Bound states of a network with nine attractive vertices and two leads

The wires are AB, AC, AD, CE, DG, EF, EH, FH, IL of length 1; DF, GJ, HI, IK, JL of length 2. Half-infinite leads start at G and L. A continuous ψ has the energy ∫ψ′² + Σαψ(vertex)², with α = −2 at C, E, F, G, H, I, J, K and L; α = 0 at A, B and D. Count the levels λ = −κ² below the continuum, and bound them.

Bounds on λ and κ are rounded outwards (lower ones down, upper ones up), and for the supersolution κ coth κℓ is rounded down and κ/sinh κℓ up. Percentages and factors come from the printed bounds, and are rounded up.

For given vertex values, named after the vertices, the least energy is approached with ψ linear on the wires and nearly constant on the leads:

3A² + B² + 5D²/2 + E² + F²/2 − G²/2 + H²/2 − J² − 3K²/2 − L²/2 − 2AB − 2AC − 2AD − 2CE − DF − 2DG − 2EF − 2EH − 2FH − GJ − HI − IK − 2IL − JL
= (B − A)² − (3/2)(K + I/3)² + 2(A − C/2 − D/2)² − (1/2)(C + D + 2E)² − (1/2)(G + 2D + J)² + (1/6)(I − 3H − 6L)² − (1/2)(J − 2D + L)² − 6(L + D/6 + H/2)² + (20/3)(D + 3E/20 − 3F/40 + 3H/40)² + (57/20)(E − 37F/114 − 43H/114)² + (37/228)(F − 299H/37)² − (390/37)H².

With six negative squares, there are exactly six negative levels.

Cutting every wire at its midpoint lowers all levels, and forcing ψ = 0 at a vertex's neighbours raises the lowest. Either way, each attractive vertex is left at the centre of a star, whose κ solves one equation.

vertex | cut star | pinned star
C | κ[2 tanh(κ/2)] = 2, κ ≤ 1.544 | unbound: Σ1/ℓ = 2 ≥ 2
E | κ[3 tanh(κ/2)] = 2, κ ≤ 1.223 | unbound: Σ1/ℓ = 3 ≥ 2
F, H | κ[2 tanh(κ/2) + tanh(κ)] = 2, κ ≤ 1.107 | unbound: Σ1/ℓ = 5/2 ≥ 2
G, L | κ[1 + tanh(κ/2) + tanh(κ)] = 2, κ ≤ 0.926 | κ[1 + coth(κ) + coth(2κ)] = 2, κ ≥ 0.368
I | κ[tanh(κ/2) + 2 tanh(κ)] = 2, κ ≤ 1.005 | unbound: Σ1/ℓ = 2 ≥ 2
J | κ[2 tanh(κ)] = 2, κ ≤ 1.2 | κ[2 coth(2κ)] = 2, κ ≥ 0.957
K | κ[tanh(κ)] = 2, κ ≤ 2.066 | κ[coth(2κ)] = 2, κ ≥ 1.99

So −4.27 ≤ λ₁ ≤ −3.96.

For given vertex values, the least energy plus κ²∫ψ² is a quadratic form. Its matrix Q has the diagonal α + κ×(leads) + Σκ coth κℓ and the off-diagonals −κ/sinh κℓ. At κ = 2.01, (κ coth κℓ, κ/sinh κℓ) is (2.083, 0.549) for ℓ = 1; (2.011, 0.073) for ℓ = 2. Rounded down and applied to (1, 1, 1, 1, 1, 1, 1, 1, 1, 1, 20, 1), Q gives

A: 6.249×1 − 0.549×(1 + 1 + 1) = 4.602
B: 2.083×1 − 0.549×1 = 1.534
C: 2.166×1 − 0.549×(1 + 1) = 1.068
D: 6.177×1 − 0.549×(1 + 1) − 0.073×1 = 5.006
E: 4.249×1 − 0.549×(1 + 1 + 1) = 2.602
F: 4.177×1 − 0.073×1 − 0.549×(1 + 1) = 3.006
G: 4.104×1 − 0.549×1 − 0.073×1 = 3.482
H: 4.177×1 − 0.549×(1 + 1) − 0.073×1 = 3.006
I: 4.105×1 − 0.073×(1 + 20) − 0.549×1 = 2.023
J: 2.022×1 − 0.073×(1 + 1) = 1.876
K: 0.011×20 − 0.073×1 = 0.147
L: 4.104×1 − 0.549×1 − 0.073×1 = 3.482

Such a positive vector with no negative row (a supersolution) makes Q positive semidefinite, so λ₁ ≥ −4.0401. In general Q has one negative pivot for each level below −κ². Take the pivots from A to L.

At κ = 2.001 they are 6.23, 2.03, 2.10, 6.10, 4.08, 4.08, 4.03, 3.98, 4.08, 2.00, 0.0010, 3.91, and at 1.999 the negative one is K's −0.00098, so −4.0041 ≤ λ₁ ≤ −3.9960.
At κ = 1.149 they are 4.22, 1.25, 0.636, 3.76, 1.17, 1.39, 1.55, 0.052, 0.706, 0.295, −0.907, 0.542, and at 1.148 the negative ones are K's −1.2 and L's −2.6, so −1.3203 ≤ λ₂ ≤ −1.3179.
At κ = 1.031 they are 3.99, 1.15, 0.458, 3.43, 0.403, −0.181, 1.59, 30.5, 1.46, 0.072, −0.984, 0.0042, and at 1.03 the negative ones are F's −0.23, K's −0.98 and L's −0.030, so −1.0630 ≤ λ₃ ≤ −1.0609.
At κ = 0.77 they are 3.57, 0.960, 0.094, 2.07, −10.8, 1.34, 0.541, 0.812, 0.731, −0.539, −1.32, 0.0028, and at 0.769 the negative ones are E's −11, J's −0.54, K's −1.3 and L's −0.0055, so −0.5929 ≤ λ₄ ≤ −0.5913.
At κ = 0.621 they are 3.38, 0.864, −0.089, 3.94, 8.02, 0.904, 0.165, −0.272, 1.16, −1.41, −1.39, 0.0085, and at 0.62 the negative ones are C's −0.090, H's −0.28, J's −1.4, K's −1.4 and L's −0.0056, so −0.3857 ≤ λ₅ ≤ −0.3844.
At κ = 0.419 they are 3.17, 0.761, −0.298, 2.89, 3.71, 0.502, −0.300, −2.26, 0.370, −0.113, −1.93, 0.076, and at 0.418 the negative ones are C's −0.30, G's −0.30, H's −2.3, J's −0.12, K's −1.9 and L's −0.0058, so −0.17557 ≤ λ₆ ≤ −0.17472.

Against those upper bounds, κ² of the deepest cut stars overstates the binding energies by at most 6.9%, 81%, 41%, a factor of 2.5, a factor of 3.2 and a factor of 7.1, and the supersolution, with κ set just above the numerical ground state's, overstates the first by at most 1.2%.